Quantum energy of scalar vibrations on a three-dimensional net with coordination 4 and 5 at T = 1/2

The infinite net has sites A, B and C in each cell (r₁,r₂,r₃). The bonds are A–A(0,0,1), A–B(0,−1,0), A–C, A–C(0,0,−1), B–B(1,0,0), B–C, C–C(1,0,0) and their translates, where a bare letter means cell 0. Each site has one displacement u, with mass 4 on A and 1 on B, C. Bonds have energy ½κ(u − u′)², with κ = 1 on every bond. With ħ and Boltzmann's constant 1, bound W, the excess of the quantum over the classical mean energy per mode.

Bounds are rounded outwards (lower ones down, upper ones up), and the gaps between them come from the printed numbers.

W is the mean of g = T(y coth y − 1), y = √x, over the eigenvalues x = ω² of D, the matrix of force constants with each row divided by the mass of its site. As a sum of 2Tx/(x + ν²) over Matsubara frequencies ν, g(x) has derivatives of alternating sign. The absolute entries of D map the site weights (1, 3, 5) to (5, 24, 40), at most 8 times as much, so x ≤ 8.

Site A has two springs to mass 4 and three springs to mass 1, so Dᵢᵢ = 5/4 and (D²)ᵢᵢ = (5/4)² + 2×1/16 + 3×1/4 = 39/16.
Site B has one spring to mass 4 and three springs to mass 1, so Dᵢᵢ = 4 and (D²)ᵢᵢ = 4² + 1/4 + 3×1 = 77/4.
Site C has two springs to mass 4 and three springs to mass 1, so Dᵢᵢ = 5 and (D²)ᵢᵢ = 5² + 2×1/4 + 3×1 = 57/2.

For k = 0, 1, …, the moments mₖ = ⟨xᵏ⟩ begin 1, 41/12, 803/48, 18263/192, 448979/768, 3867457/1024. The means of (8 − x)xᵏ begin 55/12, 509/48, 7433/192, 135437/768, 2764957/3072, 60635251/12288.

A Gauss, Radau or Lobatto rule replaces the spectrum by a few weighted nodes with the same moments up to order K, fixing none, one or both ends of x's range as nodes. The others are the roots of a polynomial that is orthogonal under the weight which vanishes at those ends. The rule integrates a Hermite interpolant of g, whose remainder has one sign, so rules with a node at 0 give lower bounds and the others upper bounds.
K = 1: Lobatto gives (55/96) g(0) + (41/96) g(8), so W ≥ 0.394.
   Gauss gives g(41/12), so W ≤ 0.472.
K = 2: Radau gives (728/2409) g(0) + 0.6978 g(803/164), so W ≥ 0.4418.
   Radau gives 0.80602 g(509/220) + (728/3753) g(8) ≈ 0.27145 + 0.17926, so W ≤ 0.4508.
K = 3: Lobatto gives 0.2098 g(0) + 0.6679 g(3.651) + 0.1223 g(8) ≈ 0 + 0.3327 + 0.1130, so W ≥ 0.4457.
   Gauss, from the roots of 448x² − 3364x + 3999, gives 0.5743 g(1.481) + 0.4257 g(6.028) ≈ 0.1295 + 0.3175, so W ≤ 0.4470.
K = 4: Radau, from the roots of 69316x² − 623825x + 1124707, gives 0.135950 g(0) + 0.549548 g(2.49413) + 0.314502 g(6.50560) ≈ 0 + 0.19768 + 0.24875, so W ≥ 0.44643.
   Radau, from the roots of 299468x² − 1832819x + 1710993, gives 0.46521 g(1.1494) + 0.460975 g(4.97086) + 0.073814 g(8) ≈ 0.082960 + 0.295428 + 0.068214, so W ≤ 0.44661.

Gaps are relative to the last row's midpoint, W ≈ 0.447.
K | W ≥ | W ≤ | gap/W
5 | 0.446521 | 0.446546 | 0.0056%
6 | 0.4465357 | 0.4465390 | 0.00074%
7 | 0.44653700 | 0.44653748 | 0.00011%
8 | 0.446537278 | 0.446537342 | 1.4×10⁻⁵%
These rules and 16 exact moments took 0.1 s. The Wigner–Kirkwood series begins 41/72 − 803/4320 + 2609/25920 − 448979/7257600 ≈ 0.4224. At K = 8, knowing only x ≤ 16 gives W ≤ 0.446537389, and having no ceiling W ≤ 0.446537475, which multiply the gap by 1.7 and 3.1.

Taking diagonal elements on C alone, with moments 1, 5, 57/2, 349/2, 35929/32, 958917/128, …, bounds its kinetic energy per coordinate: 0.564982236 ≤ ⟨p²/2m⟩ ≤ 0.564982259, where classically it is 1/4.